The order of the low levels of He₃H₂⁶⁺ (line, R = 1.5 bohr)

Two electrons move in the continuum around fixed nuclei: He(1), He(2), H(1), H(2) and He(3) lie on a line in that order, with spacing R, where R = 1.5. In atomic units Ĥ = h₁ + h₂ + 1/r₁₂, with h = −∇²/2 − 2/r_He(1) − 2/r_He(2) − 1/r_H(1) − 1/r_H(2) − 2/r_He(3). Energies omit the nuclear repulsion, 1/1.5 + 2·2/1.5 + 4/1.5 + 3·2/3 + 2/4.5 + 4/4.5 + 4/6 = 10. The point group is C∞v, of whose rotations about the z axis only multiples of 45° are used to sort the states. Levels are numbered 1¹Σ⁺, 2¹Σ⁺, … in each sector. How much of their order can be proved?

Bounds are rounded outwards (lower ones down, upper ones up). Gaps come from the printed numbers.

The states of h below −1.43 are counted by the eigenvalues above 1 of its Birman–Schwinger kernel. Expanding that in 3250 Sturmians, with a bound on the rest, shows that eigenvalue number 25 is at most 0.992, so there are only 24: 10×σ + 5×π + 2×δ. Gaussian orbitals |i⟩ approximate those, and 3×σ + 3×π more allow for correlation. Bounds on their residuals prove h ≥ Σ eᵢ|i⟩⟨i| − 1.43(1 − P), where P projects on all 33. These are the main ones used below, with their radius about the centre of charge, their mean inverse distance from each kind of centre (which shows where they sit) and their e:

orbital | √⟨r²⟩ | ⟨1/r_He(1)⟩ | ⟨1/r_He(2)⟩ | ⟨1/r_H(1)⟩ | ⟨1/r_H(2)⟩ | ⟨1/r_He(3)⟩ | e
1σ | 1.83 | 0.94 | 1.80 | 0.61 | 0.32 | 0.21 | −4.879
2σ | 2.48 | 1.50 | 0.85 | 0.60 | 0.38 | 0.31 | −4.004
3σ | 2.96 | 0.35 | 0.34 | 0.40 | 0.80 | 1.62 | −3.899
4σ | 1.91 | 0.45 | 0.66 | 1.04 | 0.77 | 0.62 | −3.376

Without repulsion a configuration has its bare energy, the sum of its e. A state with an electron outside P is only known to lie above −4.879 − 1.43 = −6.309, a ceiling on every bound from these orbitals. Bazley's projection restores part of the repulsion: by Cauchy–Schwarz, 1/r₁₂ is at least the operator that is (Q r₁₂ Q)⁻¹ on a set Q of configurations and 0 elsewhere, so that replacement lowers every level. Here Q holds all 1089 products, and the true Ĥ in the same space gives upper bounds (140 s). Each gap is relative to the level's distance below the one-electron ion at −4.877.

level | leading configuration (uncertified) | its bare energy | lower | upper | gap
1¹Σ⁺ | (1σ)² 91% | −4.879 − 4.879 = −9.758 | −8.822 | −8.760 | 1.6%
1³Σ⁺ | 1σ 3σ 83% | −4.879 − 3.899 = −8.778 | −8.557 | −8.538 | 0.52%
2¹Σ⁺ | 1σ 3σ 84% | −4.879 − 3.899 = −8.778 | −8.553 | −8.533 | 0.55%
2³Σ⁺ | 1σ 2σ 82% | −4.879 − 4.004 = −8.883 | −8.297 | −8.274 | 0.68%
3¹Σ⁺ | 1σ 2σ 61% | −4.879 − 4.004 = −8.883 | −8.037 | −7.976 | 2.0%
3³Σ⁺ | 1σ 4σ 94% | −4.879 − 3.376 = −8.255 | −7.828 | −7.807 | 0.72%
4¹Σ⁺ | 2σ 3σ 36% | −4.004 − 3.899 = −7.903 | −7.735 | −7.690 | 1.6%
4³Σ⁺ | 2σ 3σ 98% | −4.004 − 3.899 = −7.903 | −7.685 | −7.665 | 0.72%
5¹Σ⁺ | 1σ 4σ 37% | −4.879 − 3.376 = −8.255 | −7.674 | −7.626 | 1.7%

The same calculation puts every other level at −7.261 or above, so exactly 5·1 + 4·3 = 17 states lie lower, counting each level's spin and spatial degeneracy. The proved order is 1¹Σ⁺ < {1³Σ⁺, 2¹Σ⁺} < 2³Σ⁺ < 3¹Σ⁺ < 3³Σ⁺ < 4¹Σ⁺ < {4³Σ⁺, 5¹Σ⁺}, with overlapping enclosures in braces. Repulsion puts 2¹Σ⁺ below 3¹Σ⁺, although 1σ 3σ starts 0.105 above 1σ 2σ.

Separate Temple–Lehmann bounds with correlated Gaussians narrow 1¹Σ⁺ to [−8.76904, −8.76747], 1³Σ⁺ to [−8.54077, −8.53899], 2³Σ⁺ to [−8.2794, −8.2757], 3³Σ⁺ to [−7.8161, −7.8084] and 4³Σ⁺ to [−7.6741, −7.6653].

Where one configuration makes up at least half of both a triplet and a singlet of the same symmetry, the best of these enclosures test Hund's rule. The means are those of the pure configuration in each spin:

configuration | levels | ⟨r₁₂⟩ | ⟨1/r₁₂⟩ | singlet − triplet | lower level
1σ 3σ | 1³Σ⁺, 2¹Σ⁺ | 4.22, 4.17 | 0.276, 0.333 | [−0.01401, 0.00777] | undecided
1σ 2σ | 2³Σ⁺, 3¹Σ⁺ | 2.08, 1.54 | 0.579, 0.984 | [0.2387, 0.3034] | triplet